Width of the second band of the optical lattice 5 cos 2x

An atom on the infinite line has H = −d²/dx² + V with V = 5 cos 2x, of period π, in recoil units. Bound the width of band 2, counting the lowest as 1.

Bounds are rounded outwards (lower ones down, upper ones up). Percentages, and bounds on the width for this V, come from the printed numbers.

V is even, so by Floquet theory gap n lies between the levels aₙ and bₙ that grow out of cos nx and sin nx. Band 2 runs from max(a₁, b₁) to min(a₂, b₂), and bounding all four as below shows that these are a₁ and b₂. Adding the amplitudes gives V ≥ v = −5.

a₁ is the lowest level among cos x, cos 3x, cos 5x, …, where
V cos x = 2.5 cos x + 2.5 cos 3x
V cos 3x = 2.5 cos x + 2.5 cos 5x
V cos 5x = 2.5 cos 3x + 2.5 cos 7x
Twice the mean of f(H − E)g, for f and g up to cos 5x, is the matrix

  [3.5 − E, 2.5, 0]
  [2.5, 9 − E, 2.5]
  [0, 2.5, 25 − E]

At E = 2.4962 its pivots in Gaussian elimination (exact in sign) are 1.00, 0.277 and −0.0220. As one is negative, min–max gives a₁ < 2.4962. On the omitted waves H − E ≥ q² + v − E, where q ≥ 7 is the wave number. So the Schur complement is at least the matrix minus Σ uuᵀ/(q² + v − E), with u each wave's column of couplings. For the lower bound take E = 2.4959:

omitted | u | denominator
cos 7x | (0, 0, 2.5) | 49 − 5 − 2.4959 = 41.5041

The entries that change are
(3, 3): 22.5041 − 6.25/41.5041 ≈ 22.35351

The pivots become 1.00, 0.280 and 0.00178. As none is negative, a₁ ≥ 2.4959.

b₂ is the lowest level among sin 2x, sin 4x, sin 6x, …, where
V sin 2x = 2.5 sin 4x
V sin 4x = 2.5 sin 2x + 2.5 sin 6x
V sin 6x = 2.5 sin 4x + 2.5 sin 8x
Up to sin 6x the matrix is

  [4 − E, 2.5, 0]
  [2.5, 16 − E, 2.5]
  [0, 2.5, 36 − E]

At E = 3.4925 its pivots are 0.508, 0.192 and −0.00579. As one is negative, b₂ < 3.4925. For the lower bound take E = 3.4924:

omitted | u | denominator
sin 8x | (0, 0, 2.5) | 64 − 5 − 3.4924 = 55.5076

The entries that change are
(3, 3): 32.5076 − 6.25/55.5076 ≈ 32.39500

The pivots become 0.508, 0.195 and 0.303. As none is negative, b₂ ≥ 3.4924.

So 0.9962 ≤ b₂ − a₁ ≤ 0.9966. With other numbers of waves in each sector:

waves | a₁ | b₂ | uncertainty/width | time
1 | [1.2, 3.6] | [3.19, 4.01] | 323% | 2 ms
2 | [2.485, 2.534] | [3.4911, 3.5001] | 5.8% | 2 ms
3 | [2.49590, 2.49617] | [3.492472, 3.492499] | 0.030% | 2 ms
4 | [2.49593071, 2.49593115] | [3.49247436, 3.49247440] | 4.8×10⁻⁵% | 2 ms

The width therefore lies in [0.99654321, 0.99654369], about 33% of the free value 4 − 1.

A band's Wannier function is centred on x = 0 if its two edges have the same parity, and on π/2 otherwise (Kohn, Zak). Certified with up to 24 waves, and rounded outwards:

band | bottom | top | centre
1 | a₀ ≥ −2.154 | b₁ ≤ −2.076 | π/2
2 | a₁ ≥ 2.495 | b₂ ≤ 3.493 | π/2
3 | a₂ ≥ 5.613 | b₃ ≤ 9.186 | π/2
4 | a₃ ≥ 9.612 | b₄ ≤ 16.195 | π/2

Changing one amplitude:

amplitude of cos 2x | width of band 2
1.25 | [2.39, 2.40]
2.5 | [1.84, 1.85]
5 | [0.996, 0.997]
10 | [0.241, 0.242]